The zero-point energy of springs on a sawtooth ring of three triangles

Each site has a position x and a momentum p = −i∂/∂x. Enclose the lowest eigenvalue E₀ of
  (a) 2H = Σ pᵢ² + 2x₁² + x₂² + 2x₃² + x₄² + 2x₅² + x₆² + 2(x₁ − x₂)² + 4(x₁ − x₃)² + 4(x₁ − x₅)² + 2(x₁ − x₆)² + 2(x₂ − x₃)² + 2(x₃ − x₄)² + 4(x₃ − x₅)² + 2(x₄ − x₅)² + 2(x₅ − x₆)²
  (b) 2H = Σ pᵢ² + x₁² + x₂² + x₃² + x₄² + x₅² + x₆² + 4(x₁ − x₂)² + 4(x₁ − x₃)² + 4(x₁ − x₅)² + 4(x₁ − x₆)² + 4(x₂ − x₃)² + 4(x₃ − x₄)² + 4(x₃ − x₅)² + 4(x₄ − x₅)² + 4(x₅ − x₆)²

Bounds are rounded outwards (lower ones down, upper ones up), and the rounded matrix W has its diagonal lowered where the proof needs it. Percentages come from the rounded numbers as printed.

(a) The potential is xᵀKx/2, with K = [[14, −2, −4, 0, −4, −2], [−2, 5, −2, 0, 0, 0], [−4, −2, 14, −2, −4, 0], [0, 0, −2, 5, −2, 0], [−4, 0, −4, −2, 14, −2], [−2, 0, 0, 0, −2, 5]]. Dropping the springs gives E₀ ≥ 3/2 + 3√2/2 ≥ 3.6213, and a product of Gaussians gives E₀ ≤ ½Σ√Kᵢᵢ = 3√5/2 + 3√14/2 ≤ 8.9666. The exact answer is ½ tr √K, so let W be a rounded, symmetric √K. With A = ∇ + Wx and R = K − W², 2H = A†·A + ΣWᵢᵢ + xᵀRx. If R is diagonally dominant then R ⪰ 0, and ½ tr W is a lower bound. The energy of the state exp(−xᵀWx/2) exceeds that by ¼ tr(RW⁻¹), which is at most (tr R)/(4w) if W ⪰ w > 0.

Keeping only the diagonal and the bonds, take W = [[3.3, −0.4, −0.7, 0, −0.7, −0.4], [−0.4, 1.8, −0.4, 0, 0, 0], [−0.7, −0.4, 3.3, −0.4, −0.7, 0], [0, 0, −0.4, 1.8, −0.4, 0], [−0.7, 0, −0.7, −0.4, 3.3, −0.4], [−0.4, 0, 0, 0, −0.4, 1.8]].
Then R = [[1.81, −0.24, −0.03, −0.56, −0.03, −0.24], [−0.24, 1.44, −0.24, −0.16, −0.56, −0.16], [−0.03, −0.24, 1.81, −0.24, −0.03, −0.56], [−0.56, −0.16, −0.24, 1.44, −0.24, −0.16], [−0.03, −0.56, −0.03, −0.24, 1.81, −0.24], [−0.24, −0.16, −0.56, −0.16, −0.24, 1.44]], whose diagonal dominates by 0.71, 0.08, 0.71, 0.08, 0.71, 0.08. So E₀ ≥ 7.65. Gershgorin's discs give w = 1, and E₀ ≤ 7.65 + 9.75/(4·1) = 10.0875, which does not improve on the earlier upper bound.

Take W = [[3.56, −0.42, −0.66, −0.1, −0.66, −0.42], [−0.42, 2.12, −0.42, −0.06, −0.1, −0.06], [−0.66, −0.42, 3.56, −0.42, −0.66, −0.1], [−0.1, −0.06, −0.42, 2.12, −0.42, −0.06], [−0.66, −0.1, −0.66, −0.42, 3.56, −0.42], [−0.42, −0.06, −0.1, −0.06, −0.42, 2.12]].
Then R = [[0.0924, 0.0112, 0.0032, −0.0368, 0.0032, 0.0112], [0.0112, 0.1356, 0.0112, −0.0096, −0.0368, −0.0096], [0.0032, 0.0112, 0.0924, 0.0112, 0.0032, −0.0368], [−0.0368, −0.0096, 0.0112, 0.1356, 0.0112, −0.0096], [0.0032, −0.0368, 0.0032, 0.0112, 0.0924, 0.0112], [0.0112, −0.0096, −0.0368, −0.0096, 0.0112, 0.1356]], whose diagonal dominates by 0.0268, 0.0572, 0.0268, 0.0572, 0.0268, 0.0572. So E₀ ≥ 8.52. Gershgorin's discs give w = 1.06, and E₀ ≤ 8.52 + 0.684/(4·1.06) ≤ 8.6814.

Hence 8.52 ≤ E₀ ≤ 8.6814, a gap of 3.2% of the upper bound on what the springs add (8.6814 − 3.6213 = 5.0601). Numerically (uncertified) E₀ ≈ 8.5953, so the upper bound has 53% of the slack.

(b) Now K = [[17, −4, −4, 0, −4, −4], [−4, 9, −4, 0, 0, 0], [−4, −4, 17, −4, −4, 0], [0, 0, −4, 9, −4, 0], [−4, 0, −4, −4, 17, −4], [−4, 0, 0, 0, −4, 9]]. Without springs, E₀ ≥ 3, and a product of Gaussians gives E₀ ≤ ½Σ√Kᵢᵢ = 9/2 + 3√17/2 ≤ 10.6847.

Keeping only the diagonal and the bonds, take W = [[3.6, −0.7, −0.7, 0, −0.7, −0.7], [−0.7, 2.3, −0.7, 0, 0, 0], [−0.7, −0.7, 3.6, −0.7, −0.7, 0], [0, 0, −0.7, 2.3, −0.7, 0], [−0.7, 0, −0.7, −0.7, 3.6, −0.7], [−0.7, 0, 0, 0, −0.7, 2.3]].
Then R = [[2.08, −0.36, 0.06, −0.98, 0.06, −0.36], [−0.36, 2.73, −0.36, −0.49, −0.98, −0.49], [0.06, −0.36, 2.08, −0.36, 0.06, −0.98], [−0.98, −0.49, −0.36, 2.73, −0.36, −0.49], [0.06, −0.98, 0.06, −0.36, 2.08, −0.36], [−0.36, −0.49, −0.98, −0.49, −0.36, 2.73]], whose diagonal dominates by 0.26, 0.05, 0.26, 0.05, 0.26, 0.05. So E₀ ≥ 8.85. Gershgorin's discs give w = 0.8, and E₀ ≤ 8.85 + 14.43/(4·0.8) = 855/64 ≤ 13.3594, which does not improve on the earlier upper bound.

Take W = [[3.75, −0.7, −0.65, −0.15, −0.65, −0.7], [−0.7, 2.7, −0.7, −0.15, −0.15, −0.15], [−0.65, −0.7, 3.75, −0.7, −0.65, −0.15], [−0.15, −0.15, −0.7, 2.7, −0.7, −0.15], [−0.65, −0.15, −0.65, −0.7, 3.75, −0.7], [−0.7, −0.15, −0.15, −0.15, −0.7, 2.7]].
Then R = [[1.09, −0.165, −0.2475, −0.1525, −0.2475, −0.165], [−0.165, 0.6625, −0.165, 0.0875, −0.1525, 0.0875], [−0.2475, −0.165, 1.09, −0.165, −0.2475, −0.1525], [−0.1525, 0.0875, −0.165, 0.6625, −0.165, 0.0875], [−0.2475, −0.1525, −0.2475, −0.165, 1.09, −0.165], [−0.165, 0.0875, −0.1525, 0.0875, −0.165, 0.6625]], whose diagonal dominates by 0.1125, 0.005, 0.1125, 0.005, 0.1125, 0.005. So E₀ ≥ 9.675. Gershgorin's discs give w = 0.85, and E₀ ≤ 9.675 + 5.2575/(4·0.85) ≤ 11.2214, which does not improve on the earlier upper bound.

Hence 9.675 ≤ E₀ ≤ 10.6847, a gap of 13% of the upper bound on what the springs add (10.6847 − 3 = 7.6847). Numerically E₀ ≈ 10.0653, so the upper bound has 61% of the slack.